When do the charges 1 and −4 bind the state (2,1,0)?

An electron in ℝ³ has H = −½Δ − 1/r_A + 4/r_B in atomic units, with A and B fixed R apart. In ξ = (r_A+r_B)/R and η = (r_B−r_A)/R, that state has axial angular momentum m = 0, 2 nodes in ξ and one node in η. We enclose the critical distance R* beyond which its energy E is negative.

Bounds are rounded outwards (lower ones down, upper ones up). Gaps and percentages come from the printed bounds, and the last table's shares are rounded down.

Far apart it is A's n = 4 parabolic state with n₁ = 2 and n₂ = 1, and E ≈ −1/32 + 4/R − 24/R², whose first two terms cancel at R = 128. By scaling, a level once bound stays so as R grows. At zero energy, 2r_Ar_B·H splits into X = −∂(ξ²−1)∂ + 3Rξ and Y = −∂(1−η²)∂ − 5Rη. The state is bound exactly when X's third eigenvalue α and Y's second β have α + β < 0.
Put κ² = 6R and x = κ(ξ−1). Expand in Laguerre functions, f = e^(−x/2) Σ cₖLₖ(x). X is the diagonal κ(2k+1) + κ²/2 + ¼, plus D†D with D = x d/dx + ½. D†D is a sum of squares, Σ ¼[k·cₖ₋₁ − (k+1)cₖ₊₁]². On series Σ (2l+1)uₗPₗ(η) of Legendre polynomials, Y has the form Σ [(2l+1)(l²+l−5R)uₗ² + 5R(l+1)(uₗ−uₗ₊₁)²]. Dropping squares lowers every eigenvalue, setting coefficients to zero raises it, and the negative pivots of Gaussian elimination count a form's negative eigenvalues. Forms are shown rounded, but their pivots come from the exact ones.

Take κ = 25, so R = 625/6, and drop the squares that reach k ≥ 4 or l ≥ 12. X − 435 leaves a tail ≥ 102 and
−97.25c₀² − 47.25c₁² + 2.75c₂² + 52.75c₃² + 0.25c₁² + 0.25(c₀ − 2c₂)² + 0.25(2c₁ − 3c₃)²,
with the pivots −97.0 (c₀), −46.0 (c₁), 3.75 (c₂), 55.0 (c₃), so α ≥ 435. Y + 435 leaves a tail ≥ 70.1 and this matrix:
l | diagonal | to l+1 | pivot
0 | 435 | −520.8 | 435
1 | 1311 | −1042 | 687
2 | 2205 | −1563 | 626
3 | 3129 | −2083 | −768
4 | 4095 | −2604 | 9746
5 | 5115 | −3125 | 4419
6 | 6201 | −3646 | 3991
7 | 7365 | −4167 | 4035
8 | 8619 | −4688 | 4316
9 | 9975 | −5208 | 4884
10 | 11445 | −5729 | 5891
11 | 6791 | – | 1219
With one negative pivot, β ≥ −435, so R* ≥ 625/6.

Take κ = 28, so R = 392/3, and zero the coefficients with k ≥ 4 or l ≥ 12. X − 540 leaves the form
−119.8c₀² − 63.75c₁² − 7.75c₂² + 48.25c₃² + 0.25c₁² + 0.25(c₀ − 2c₂)² + 0.25(2c₁ − 3c₃)² + 0.25(3c₂)² + 0.25(4c₃)²,
with the pivots −120 (c₀), −62.5 (c₁), −4.50 (c₂), 54.5 (c₃), so α < 540. Y + 540 leaves this matrix:
l | diagonal | to l+1 | pivot
0 | 540 | −653.3 | 540
1 | 1626 | −1307 | 836
2 | 2730 | −1960 | 687
3 | 3864 | −2613 | −1731
4 | 5040 | −3267 | 8985
5 | 6270 | −3920 | 5082
6 | 7566 | −4573 | 4542
7 | 8940 | −5227 | 4336
8 | 10404 | −5880 | 4103
9 | 11970 | −6533 | 3544
10 | 13650 | −7187 | 1605
11 | 15456 | – | −16727
With 2 negative pivots, β < −540, so R* < 392/3.

With R tuned, longer cuts close in on R*:
Laguerre terms | Legendre terms | R* ≥ | R* < | gap/R* | time
4 | 3 | 49.8 | none | – | 5 ms
4 | 6 | 74 | 1707 | 1361% | 6 ms
4 | 9 | 102 | 157 | 46% | 7 ms
4 | 12 | 112 | 124 | 10% | 7 ms
6 | 15 | 119.71 | 120.11 | 0.33% | 9 ms
6 | 18 | 119.9863 | 119.9951 | 0.0073% | 9 ms
9 | 21 | 119.993742 | 119.993757 | 1.3×10⁻⁵% | 10 ms
The estimate 128 was 6.7% too large.

Past 120, separation at E < 0 encloses the energy:
R | E | share of −1/32, at least | large-R series
130 | [−0.00495, −0.00221] | 7.0% | −0.00190
160 | [−0.00735, −0.00734] | 23% | −0.00719
190 | [−0.0110, −0.0109] | 34% | −0.0109
240 | [−0.0151, −0.0150] | 48% | −0.0150
360 | [−0.0204, −0.0203] | 64% | −0.0203
600 | [−0.0247, −0.0246] | 78% | −0.0247